Casimir inequalities for the spin-½ Heisenberg distorted diamond chain

Each cell n ∈ ℤ has spins aₙ, bₙ and cₙ of length ½ (ħ = 1), and

H = Σₙ [4 (aₙ·bₙ + cₙ·aₙ₊₁) + bₙ·cₙ − 3 (aₙ·cₙ + bₙ·aₙ₊₁)].

Bound the ground-state energy per cell, e, in exact rationals by adding angular momenta.

Bounds and percentage ranges are rounded outwards (lower ends down, upper ends up), but a fraction's decimal after ≈ is rounded to the nearest. The gap and percentages come from the printed bounds.

Averaged over n, let x = ⟨aₙ·bₙ + cₙ·aₙ₊₁⟩/2, y = ⟨bₙ·cₙ⟩ and z = ⟨aₙ·cₙ + bₙ·aₙ₊₁⟩/2, so that e = 8x + y − 6z. A block here is two groups of spins, with one coupling inside each and one between them. The pairs in a group of total length A add up to [A(A + 1) − Σs(s + 1)]/2, and groups of lengths A ≥ B have a scalar product in [−B(A + 1), AB]. A block's lowest level, averaged over its images under the lattice's symmetries, is a linear inequality on the means, and a linear program combines these.

Single bonds give x ≥ −3/4, y ≥ −3/4 and z ≤ 1/4, so e ≥ −6 − 3/4 − 3/2 = −33/4 = −8.25.

Blocks of three spins:
- a₂·(c₁ + b₂) ≥ −½×(1 + 1), so x ≥ −1/2 (the last optimum had −3/4).
- b₁·(a₁ + c₁) ≥ −½×(1 + 1), so x + y ≥ −1 (was −3/2).
Then e = 7x + (x + y) − 6z ≥ −7/2 − 1 − 3/2 = −6. An optimal point is x = −1/2, y = −1/2, z = 1/4. Such blocks of four, five or six gain nothing in x, y and z alone.

All two-group blocks of up to six among seven consecutive spins (ordered a₁, b₁, c₁, a₂, …), with 12 unknowns, stay at −6.

From above, take products of blocks in which two groups at full length are coupled to their least total spin. The projection theorem gives the moments, and a bond between blocks has their product. Periods of 1, 2 and 3 cells were searched.
- Single spins, repeated every two cells: point a₁, c₁, b₂ up and b₁, a₂, c₂ down. Then x = −1/4, y = −1/4 and z = 1/4, so e ≤ −15/4 = −3.75.
- Pairs: nothing lower was found.
- Up to five spins, repeated every two cells: couple c₁ + b₂ (spin 1) with a₂ to total spin ½, pointing down, so that, for example, ⟨c₁·a₂⟩ = −1/2, ⟨cᶻ₁⟩ = −1/3 and ⟨aᶻ₂⟩ = 1/6; likewise c₂ + b₃ with a₃, pointing up. Then x = −1/2, y = −1/9 and z = 1/18, so e ≤ −40/9 ≈ −4.4444.

Numerically, weighted clusters of 13 spins certify e ≥ −5.310 (1 s for the best cluster tried), and a matrix-product state of bond dimension 32 certifies e ≤ −5.252 (1 s). The gap between the rational bounds −6 and −40/9 is 1.556, about 30% of |e| ≈ 5.252. By the numerical bounds, the rational lower bound's own error is 44 to 49% of that gap.

The matrix-product state has x = −0.463, y = −0.360 and z = 0.198 (uncertified). Its excess over −6 is the sum of each inequality's slack times its multiplier:

inequality | slack | multiplier | product
x ≥ −1/2 | 0.037 | 7 | 0.259
x + y ≥ −1 | 0.177 | 1 | 0.177
z ≤ 1/4 | 0.052 | 6 | 0.312

These products, from the rounded means, add up to 0.748.